Ising model on the centred square lattice, with J₁, J₂, J₂′ and J₃′

The infinite centred square lattice consists of the integer points (x, y), of type A where x + y is even and B where it is odd, with metric R² = x² + y². Each site has a spin σ = ±1, and H = Σ J σᵢσⱼ, counting each pair once, with couplings labelled by symmetry class.

class | R² | example | pairs per site
1 | 1 | (0,0) to (1,0), A–B | 2
2 | 2 | (0,0) to (1,1), A–A | 1
2′ | 2 | (1,0) to (0,1), B–B | 1
3′ | 4 | (−1,0) to (1,0), B–B | 1

Bound the ground-state energy per site, E₀, for (J₁, J₂, J₂′, J₃′) = (4, 1, 3, 1), (3, −1, 3, 1), (4, 3, 3, 1), (−3, 2, 1, 2) and (−5, −1, 1, 1).

With spatial averages C = ⟨σᵢσⱼ⟩, the energy per site is E = 2J₁C₁ + J₂C₂ + J₂′C₂′ + J₃′C₃′. An inequality that holds in every state of a small cluster can be averaged over all the cluster's symmetry images. That makes it a linear constraint on these moments in any configuration, periodic or not. Below, a, b, c, … are the values on a cluster's sites, in order, and brackets give the classes of their pairs. Each step adds a constraint that the last optimum violates, and minimizes E again. The steps were picked from a wider search, with the final certificate known.

For (4, 1, 3, 1), E = 8C₁ + C₂ + 3C₂′ + C₃′. Term by term, E ≥ −13 at the moments (C₁, C₂, C₂′, C₃′) = (−1, −1, −1, −1).
On the right triangle a (0,0), b (1,0), c (0,1) [ab, ac in class 1; bc in 2′], ⟨(a+b+c)²⟩ = 3 + 4C₁ + 2C₂′ ≥ 1, as the sum is odd, so L₁ = 1 + 2C₁ + C₂′ ≥ 0. It was −2 at the last optimum; now linear programming gives E ≥ −7 at (−1, −1, 1, −1).
On the straight row a (−1,0), b (0,0), c (1,0) [ab, bc in 1; ac in 3′], (a+b+c)² ≥ 1 gives L₂ = 1 + 2C₁ + C₃′ ≥ 0. It was −2; now E ≥ −5 at (−1, −1, 1, 1).
On (0,0), (1,0), (1,1) [ab, bc in 1; ac in 2], (a+b+c)² ≥ 1 gives L₃ = 1 + 2C₁ + C₂ ≥ 0. It was −2, but (0, −1, −1, −1) still reaches −5.
On (−1,0), (1,0), (0,1) [ac, bc in 2′; ab in 3′], (a+b+c)² ≥ 1 gives L₄ = 1 + 2C₂′ + C₃′ ≥ 0. It was −2; now E ≥ −13/3 at (−1/3, −1/3, −1/3, −1/3).
On the centred square a (0,−1), b (−1,0), c (0,0), d (1,0), e (0,1) [ac, bc, cd, ce in 1; ab, ad, be, de in 2′; ae, bd in 3′], ⟨(a+b+c+d+e)²⟩ = 5 + 8C₁ + 8C₂′ + 4C₃′ ≥ 1, so L₅ = 1 + 2C₁ + 2C₂′ + C₃′ ≥ 0. It was −2/3; now E ≥ −4 at (−1/2, 0, 0, 0).
The certificate is E + 4 = 2L₁ + (1/2)L₂ + L₃ + (1/2)L₅, in which no term is negative. From above, a search of periodic cells suggests σ = −1 only where 2x + y ≡ 0, 1 mod 4 (8-site cell). Per cell 12 of 16, 4 of 8, 4 of 8 and 4 of 8 pairs are antiparallel, which matches the optimum, so E₀ = −4.
Relative to the ordering energy (a uniformly random configuration’s energy minus this one’s), 4, the gap went 225%, 75%, 25%, 25%, 8.3%, 0, and dropping one constraint reopens it to 50% (L₁), 25% (L₂), 25% (L₃) or 8.3% (L₅). For general couplings the multipliers are J₁ − J₂ − J₃′ on L₁, (J₁ − J₂ − J₂′ + J₃′)/2 on L₂, J₂ on L₃ and (J₂ + J₂′ + J₃′ − J₁)/2 on L₅. Varying J₂ alone, the proof holds for 0 ≤ J₂ ≤ 2. Below 0 the structure is beaten by σ = −1 on type A and σ = +1 on type B, with moments (−1, 1, 1, 1). Above 2 it is beaten by σ = −1 only where y ≡ 0 mod 2 (4-site √2×√2 cell), with moments (0, −1, −1, 1).

For (3, −1, 3, 1), E = 6C₁ − C₂ + 3C₂′ + C₃′. With L₁ to L₅, E ≥ −4 at (−1/2, 1, 0, 0).
The certificate is E + 4 = 2L₁ + (1/2)L₂ + (1/2)L₅ + (1 − C₂). Take σ = +1 only at (1,0), (1,2), (0,3), with periods (2,2), (2,−2) (8-site 2×2 cell). Per cell 12 of 16, 0 of 8, 4 of 8 and 4 of 8 pairs are antiparallel, which matches the optimum, so E₀ = −4.
Relative to the ordering energy, 4, dropping one constraint reopens the gap to 50% (L₁), 25% (L₂) or 8.3% (L₅). As C₃′ = −L₁ + (1/2)L₂ + (1/2)L₅, any configuration within ε of E₀ has −(1/2)ε ≤ C₃′ ≤ ε.

For (4, 3, 3, 1), E = 8C₁ + 3C₂ + 3C₂′ + C₃′. With L₁ to L₅, E ≥ −5 at (0, −1, −1, 1).
The certificate is E + 5 = (5/2)L₃ + (3/2)L₅ + (1/2)(1 + C₂) + (1/2)(1 − C₃′). Take σ = −1 only where y ≡ 0 mod 2 (4-site √2×√2 cell). Per cell 4 of 8, 4 of 4, 4 of 4 and 0 of 4 pairs are antiparallel, which matches the optimum, so E₀ = −5.
Relative to the ordering energy, 5, dropping one constraint reopens the gap to 40% (L₃). Dropping just L₅ costs nothing. The simpler choice of σ = −1 on type A and σ = +1 on type B has moments (−1, 1, 1, 1), so the certificate's nonzero terms are L₅ = 2 and 1 + C₂ = 2, and it lies (3/2)·2 + (1/2)·2 = 4 above the lower bound.

For (−3, 2, 1, 2), E = −6C₁ + 2C₂ + C₂′ + 2C₃′. With L₁ to L₅, E ≥ −10 at (1, −1, 0, −1).
On the sites of L₂, (a−b+c)² ≥ 1 gives L₆ = 1 − 2C₁ + C₃′ ≥ 0. It was −2; now E ≥ −7 at (1, −1, −1, 1).
On the sites of L₃, (a−b+c)² ≥ 1 gives L₇ = 1 − 2C₁ + C₂ ≥ 0. It was −2; now E ≥ −4 at (0, −1, 0, −1).
The certificate is E + 4 = (1/2)L₄ + (3/2)L₆ + (3/2)L₇ + (1/2)(1 + C₂). Take σ = −1 only at (0,0), (1,0), (0,1), (0,2), with periods (2,2), (2,−2) (8-site 2×2 cell). Per cell 8 of 16, 8 of 8, 4 of 8 and 8 of 8 pairs are antiparallel, which matches the optimum, so E₀ = −4.
Relative to the ordering energy, 4, the gap went 150%, 75%, 0, and dropping one constraint reopens it to 50% (L₆) or 75% (L₇). Dropping just L₄ costs nothing. For general couplings the multipliers are J₂′/2 on L₄, (2J₃′ − J₂′)/2 on L₆, (J₂′ − 2J₁ − 2J₃′)/2 on L₇ and (2J₁ + 2J₂ − J₂′ + 2J₃′)/2 on (1 + C₂). Varying J₂ alone, the proof holds for J₂ ≥ 3/2.

For (−5, −1, 1, 1), E = −10C₁ − C₂ + C₂′ + C₃′. With L₁ to L₇, E ≥ −11 at (1, 1, −1, 1).
On the sites of L₁, (b+c−a)² ≥ 1 gives L₈ = 1 − 2C₁ + C₂′ ≥ 0. It was −2; now E ≥ −9 at (1, 1, 1, 1).
The certificate is E + 9 = L₆ + L₈ + 6(1 − C₁) + (1 − C₂). Take σ = +1 everywhere. Per cell 0 of 4, 0 of 2, 0 of 2 and 0 of 2 pairs are antiparallel, which matches the optimum, so E₀ = −9.
Relative to the ordering energy, 9, the gap went 22%, 0, and dropping one constraint reopens it to 22% (L₆) or 22% (L₈). As C₃′ = 1 + L₆ − 2(1 − C₁), and C₃′ ≤ 1 always, any configuration within ε of E₀ has 1 − (1/3)ε ≤ C₃′ ≤ 1.

The searches whose results were kept took 0.5 s.